Charge transfer with three strictly correlated electrons on 10 sites of a triangular lattice

A finite lattice model has three electrons, at most one per site. Along two unit vectors at 60°, the sites are A (1,0), B (3,0), C (1,1), D (2,1), E (3,1), F (4,1), G (1,2), H (2,2), J (0,3), K (1,3):

  A   B
   C D E F
    G H
   J K

The Coulomb pair energy 100/r is rounded to w = 100, 58, 50, 38, 33, 29, 28 at squared distances r² = 1, 3, 4, 7, 9, 12, 13. For 0 ≤ x ≤ 0.6 the mean occupations are ρ = A 0.85 − x, B 0.35, C 0.1 + x, D x, E 0.25, F 0.2, G 0.6 − x, H 0.2, J 0.25, K 0.2. A plan is a mixture of configurations (lists of occupied sites) with these means, and V(x) is the least mean repulsion of any plan.

The pair energies are
   B   C   D   E   F   G   H   J   K
A 50 100  58  38  28  50  38  38  33
B     58 100 100  58  50  58  33  38
C        100  50  33 100  58  58  50
D            100  50 100 100  50  58
E                100  58 100  38  50
F                     38  58  29  38
G                        100 100 100
H                             58 100
J                                100

Lower bounds. For a potential u on the sites, let c be the least of repulsion minus summed u over the 120 configurations. Averaging over a plan gives V(x) ≥ c + Σ u_i ρ_i(x), a line of slope u_C + u_D − u_A − u_G. Each u below is optimal at the stated x, and a configuration that attains c is in brackets.
1. At x = 0, u = (19, 34, 44, 62, 30, 0, 84, 50, 52, 55) has c = 150 − 137 = 13 (ABG) and Σuρ = 124.35 + 3x, so V ≥ 137.35 + 3x.
2. At x = 0.6, u = (27, 64, 81, 121, 67, 0, 71, 48, 17, 20) has c = 196 − 215 = −19 (ADE) and Σuρ = 130.65 + 104x, so V ≥ 111.65 + 104x.
3. Lines 1 and 2 cross at x ≈ 0.25, where u = (17, 27, 49, 62, 30, 0, 42, 41, 10, 13) has c = 136 − 79 = 57 (ADF) and Σuρ = 74.8 + 52x, so V ≥ 131.8 + 52x.
4. Lines 1 and 3 cross at x ≈ 0.11, where u = (19, 34, 47, 65, 30, 0, 57, 53, 22, 25) has c = 150 − 110 = 40 (ABG) and Σuρ = 95.55 + 36x, so V ≥ 135.55 + 36x.
5. Lines 2 and 3 cross at x ≈ 0.39, where u = (17, 27, 64, 77, 30, 0, 57, 41, 10, 13) has c = 136 − 94 = 42 (ADF) and Σuρ = 85.3 + 67x, so V ≥ 127.3 + 67x.
6. Lines 1 and 4 cross at x ≈ 0.05, where u = (19, 34, 44, 62, 30, 0, 54, 50, 22, 25) has c = 150 − 107 = 43 (ABG) and Σuρ = 92.85 + 33x, so V ≥ 135.85 + 33x.
7. Lines 3 and 4 cross at x ≈ 0.23, where u = (17, 31, 45, 62, 30, 0, 51, 50, 19, 22) has c = 146 − 98 = 48 (ABH) and Σuρ = 87.05 + 39x, so V ≥ 135.05 + 39x.
8. Lines 2 and 5 cross at x ≈ 0.42, where u = (17, 54, 64, 104, 57, 0, 57, 41, 10, 13) has c = 136 − 121 = 15 (ADF) and Σuρ = 101.5 + 94x, so V ≥ 116.5 + 94x.
9. Lines 4 and 7 cross at x ≈ 0.17, where u = (17, 32, 45, 63, 30, 0, 53, 51, 20, 23) has c = 146 − 100 = 46 (ABH) and Σuρ = 89.25 + 38x, so V ≥ 135.25 + 38x.
10. Lines 2 and 8 cross at x ≈ 0.49, where u = (20, 57, 67, 107, 60, 0, 57, 41, 10, 13) has c = 196 − 187 = 9 (ADE) and Σuρ = 106.15 + 97x, so V ≥ 115.15 + 97x.

Upper bounds. At both ends, and wherever the highest line changes, a plan attains it:
x = 0: 0.25 AEG + 0.2 AFG + 0.2 AHJ + 0.1 ABG + 0.1 ABK + 0.1 BCK + 0.05 BGJ costs 0.25·146 + 0.2·116 + 0.2·134 + 0.1·150 + 0.1·121 + 0.1·146 + 0.05·183 = 137.35.
Lines 1 and 6, x = 1.5/30 = 0.05: 0.25 AEG + 0.2 AFG + 0.15 AHJ + 0.15 BCK + 0.1 ABG + 0.05 ABK + 0.05 ADJ + 0.05 BHJ costs 0.25·146 + 0.2·116 + 0.15·134 + 0.15·146 + 0.1·150 + 0.05·121 + 0.05·146 + 0.05·149 = 137.5.
Lines 6 and 4, x = 0.3/3 = 0.1: 0.25 AEG + 0.2 AFG + 0.2 BCK + 0.1 ADJ + 0.1 AHJ + 0.05 ABG + 0.05 ABH + 0.05 BHJ costs 0.25·146 + 0.2·116 + 0.2·146 + 0.1·146 + 0.1·134 + 0.05·150 + 0.05·146 + 0.05·149 = 139.15.
Lines 4 and 9, x = 0.3/2 = 0.15: 0.25 AEG + 0.2 AFG + 0.2 BCK + 0.15 ADJ + 0.05 ABH + 0.05 AHJ + 0.05 BCH + 0.05 BHJ costs 0.25·146 + 0.2·116 + 0.2·146 + 0.15·146 + 0.05·146 + 0.05·134 + 0.05·174 + 0.05·149 = 140.95.
Lines 9 and 7, x = 0.2: 0.25 AEG + 0.2 BCK + 0.15 ADJ + 0.15 AFG + 0.1 BCH + 0.05 ABH + 0.05 AHJ + 0.05 DFJ costs 0.25·146 + 0.2·146 + 0.15·146 + 0.15·116 + 0.1·174 + 0.05·146 + 0.05·134 + 0.05·129 = 142.85.
Lines 7 and 3, x = 3.25/13 = 0.25: 0.2 AEG + 0.2 BCH + 0.15 ADJ + 0.15 AFG + 0.15 BCK + 0.05 ADK + 0.05 AEJ + 0.05 DFJ costs 0.2·146 + 0.2·174 + 0.15·146 + 0.15·116 + 0.15·146 + 0.05·149 + 0.05·114 + 0.05·129 = 144.8.
Lines 3 and 5, x = 4.5/15 = 0.3: 0.2 AEG + 0.2 BCH + 0.15 ADJ + 0.15 BCK + 0.1 AFG + 0.05 ADF + 0.05 ADK + 0.05 CEJ + 0.05 DFJ costs 0.2·146 + 0.2·174 + 0.15·146 + 0.15·146 + 0.1·116 + 0.05·136 + 0.05·149 + 0.05·146 + 0.05·129 = 147.4.
Lines 5 and 8, x = 10.8/27 = 0.4: 0.2 AEG + 0.2 BCH + 0.15 ADJ + 0.15 BCK + 0.1 CDF + 0.05 ADF + 0.05 ADK + 0.05 CEJ + 0.05 DFJ costs 0.2·146 + 0.2·174 + 0.15·146 + 0.15·146 + 0.1·183 + 0.05·136 + 0.05·149 + 0.05·146 + 0.05·129 = 154.1.
Lines 8 and 10, x = 1.35/3 = 0.45: 0.2 BCH + 0.15 AEG + 0.15 CDF + 0.1 ADJ + 0.1 ADK + 0.1 BCK + 0.1 CEJ + 0.05 ADF + 0.05 BDJ costs 0.2·174 + 0.15·146 + 0.15·183 + 0.1·146 + 0.1·149 + 0.1·146 + 0.1·146 + 0.05·136 + 0.05·183 = 158.8.
Lines 10 and 2, x = 3.5/7 = 0.5: 0.2 BCH + 0.2 CDF + 0.1 ADJ + 0.1 ADK + 0.1 AEG + 0.1 BCK + 0.1 CEJ + 0.05 ADE + 0.05 BDJ costs 0.2·174 + 0.2·183 + 0.1·146 + 0.1·149 + 0.1·146 + 0.1·146 + 0.1·146 + 0.05·196 + 0.05·183 = 163.65.
x = 0.6: 0.2 BCH + 0.2 CDF + 0.1 ADJ + 0.1 ADK + 0.1 BCK + 0.1 CDE + 0.1 CEJ + 0.05 ADE + 0.05 BDJ costs 0.2·174 + 0.2·183 + 0.1·146 + 0.1·149 + 0.1·146 + 0.1·250 + 0.1·146 + 0.05·196 + 0.05·183 = 174.05.
Mixing neighbouring plans attains it in between, so V is exact throughout. Its greatest sag below its end-to-end chord is 8.3, and relative to that the largest gap was 83% with 2 lines, 23% with 3, 16% with 4, 7.5% with 5 to 7 and 1.3% with 8 or 9.

At a kink two potentials are optimal, so their difference stops a combination of counts n from fluctuating:
x | slope | in every optimal plan
0.05 | 3 → 33 | n(GJK) = 1
0.1 | 33 → 36 | n(CDGH) = 1
0.15 | 36 → 38 | n(EF) − n(G) = 0
0.2 | 38 → 39 | n(ACEF) − n(G) = 1
0.25 | 39 → 52 | 13n(C) + 9n(ADEF) + 5n(B) = 18, and also n(GHJK) = 1
0.3 | 52 → 67 | n(CDG) = 1
0.4 | 67 → 94 | n(BDE) = 1
0.45 | 94 → 97 | n(ABCDE) = 2
0.5 | 97 → 104 | n(CDG) − n(F) = 1
For any bias b between 3 and 33, V(x) − bx is least at x = 0.05.